Local-energy lower bounds in the S sector of (τ⁻, π⁻, t)

Particle 1 is a tau of mass 12.73, 2 is a pion of mass 1, and 3 is a triton of mass 20.13, idealized as nonrelativistic point charges in continuous space. With ħ, e and the pion's mass set to 1,
H = p₁²/25.46 + p₂²/2 + p₃²/40.26 − 1/r₁ − 1/r₂ + 1/r₁₂,
where r₁ and r₂ are measured from particle 3 and p₃ = −p₁ − p₂.
The S sector has L = 0 and even parity. Its continuum starts at E∞ = −3.89919202…, the 1s energy of (τ⁻, t), whose reduced mass is about 7.798. Bound the bottom E₁ of its spectrum from below without knowing any higher level, with gaps relative to |E∞|.

Bounds are rounded outwards (lower ones down, upper ones up). Gaps come from the printed numbers, as does the final percentage, which is rounded up.

Barta's inequality. Take φ = exp(−S), which needn't be normalizable. Writing ψ = φf gives ⟨H⟩ = ∫ |φ|² Σᵢ|∇ᵢf|²/(2mᵢ) + ⟨Hφ/φ⟩, so E₁ is at least the infimum of the local energy Hφ/φ = V + Σᵢ(ΔᵢS − |∇ᵢS|²)/(2mᵢ). The poles of the potential V cancel if S's slope in each distance is exactly that pair's reduced mass times its attraction, here 7.7983841 × 1, (2013/2113) × 1 and −(1273/1373) × 1. That gives S₀ ≈ 7.79838r₁ + 0.952674r₂ − 0.927167r₁₂ and, with θᵢ the angle at particle i,
Hφ/φ ≈ −4.839 + 0.568 cos θ₁ + 0.883 cos θ₂ − 0.369 cos θ₃.
This is least on a straight line, since a stationary triangle would need all three cosines' coefficients to share a strict sign. With particle 1, 2 or 3 in the middle it is −4.893, −5.523 or −3.019, so E₁ ≥ −5.53. Dropping the repulsion and p₃² gives −6.865, which is worse. From above, 111 Hylleraas terms reach only −3.899159, so the bound is E₁ ≤ E∞ ≤ −3.899192.

Cubic corrections. Take S = S₀ + P/(ℓ² + r₁² + r₂²) with ℓ = 0.6, where the cubic P leaves those slopes unchanged wherever two particles meet. Hφ/φ is concave in P, so the best P solves a convex problem. Its terms were dropped one at a time, always the one least missed on a sample of triangles. The table admits them in the reverse order, and gives the best bound so far:
term added | E₁ ≥ | gap/|E∞|
r₁₂² | −5.53 | 0.42
r₂(r₁² − r₁₂²) | −5.53 | 0.42
r₁³ | −5.25 | 0.35
r₂³ | −4.549 | 0.17
r₁(r₂² − r₁₂²) | −4.488 | 0.15
r₁₂³ | −4.482 | 0.15
[r₁r₂(r₁ + r₂ − r₁₂) + r₁₂(r₁² + r₂²)/2] | −4.107 | 0.053
r₁₂(r₁² − r₂²) | −3.9659 | 0.017
r₁² | −3.9567 | 0.015
r₂² | −3.955 | 0.014
With all the terms, ℓ = 0.3 gives −3.9806, ℓ = 1 gives −3.9803 and ℓ = 3 gives −4.151.

Certificates. Clearing denominators turns Hφ/φ − E into a polynomial of degree 11, and its Bernstein coefficients are checked to be nonnegative on boxes of size and shape that cover all triangles, however large. With P's coefficients rounded, which can cost a little,
P = 0.26r₁₂² − 1.1r₁³ − 0.54r₂³ − 0.54r₂(r₁² − r₁₂²) proves E₁ ≥ −4.558;
P = 0.289r₁₂² − 2.17r₁³ − 1.09r₂³ − 1.06r₁₂³ − 1.54r₁(r₂² − r₁₂²) − 1.64r₂(r₁² − r₁₂²) + 1.57[r₁r₂(r₁ + r₂ − r₁₂) + r₁₂(r₁² + r₂²)/2] proves E₁ ≥ −4.108;
P = 0.231r₁₂² − 1.76r₁³ − 1.15r₂³ − 0.793r₁₂³ − 1.22r₁(r₂² − r₁₂²) − 1.18r₂(r₁² − r₁₂²) − 0.441r₁₂(r₁² − r₂²) + 1.26[r₁r₂(r₁ + r₂ − r₁₂) + r₁₂(r₁² + r₂²)/2] proves E₁ ≥ −3.9694. On a few triangles, the local energy of S₀ compares as follows with that for the last P, whose three parts use the unrounded slopes:
r₁, r₂, r₁₂ | Hφ/φ for S₀ | S's three slopes | V | terms linear in S | quadratic term | Hφ/φ
0.2, 0.4, 0.6 | −3.019 | 7.61, 1.06, −0.288 | −5.833 | 6.859 | −3.471 | −2.445
0.2, 1, 0.8 | −4.893 | 7.55, −0.0433, 0.467 | −4.750 | 5.319 | −3.457 | −2.888
0.4, 0.2, 0.2 | −5.523 | 6.60, 0.916, −0.464 | −2.500 | 4.256 | −3.836 | −2.080
0.4, 0.6, 0.8 | −3.583 | 6.98, 0.758, 0.0661 | −2.91667 | 2.85442 | −3.42819 | −3.49044
0.6, 0.8, 1 | −3.792 | 6.58, 0.663, 0.237 | −1.917 | 1.747 | −3.239 | −3.409
0.8, 1, 0.2 | −4.893 | 6.86, 0.343, −0.405 | 2.750 | 0.040 | −3.362 | −0.572
1, 0.4, 0.8 | −4.830 | 5.76, 1.32, 8.60e-4 | −2.25000 | 4.00365 | −3.29138 | −1.53773
1.2, 1.6, 2 | −3.792 | 6.33, 0.658, 0.314 | −0.958 | 0.729 | −3.110 | −3.339

What holds the cubic bound down at ℓ = 0.6. The dual optimum (uncertified) is a distribution over the triangles where Hφ/φ is least. Each row merges nearby triangles and shows the heaviest:
weight | r₁, r₂, r₁₂
36% | 0.31, 1.48, 1.66
36% | infinitely large, as 0.03 : 0.98 : 1.00
18% | ≈ 0, 1.14, 1.14 (flat)
5% | infinitely large, as 1.00 : 1.00 : ≈ 0 (flat)
1% | infinitely large, as 1.00 : 0.60 : 0.40 (flat)
1% | infinitely large, as 1.00 : ≈ 0 : 1.00 (flat)
3% | all others

Higher degrees. Take S = S₀ + P/(ℓ² + r₁² + r₂²)ⁿ, with P of degree 2n + 1 and ℓ from a coarse scan:
n | coefficients | ℓ | E₁ ≥ | gap/|E∞| | seconds
1 | 10 | 0.6 | −3.955 | 0.014 | 4
2 | 40 | 2 | −3.899527 | 8.6e-5 | 50
At n = 2 the proof falls short of the optimum on sampled triangles by over 15% of the gap, so these functions may allow a better bound.
So −3.899527 ≤ E₁ ≤ −3.899192. That doesn't decide whether the π⁻ binds, but any binding is under 0.0086% of |E∞|.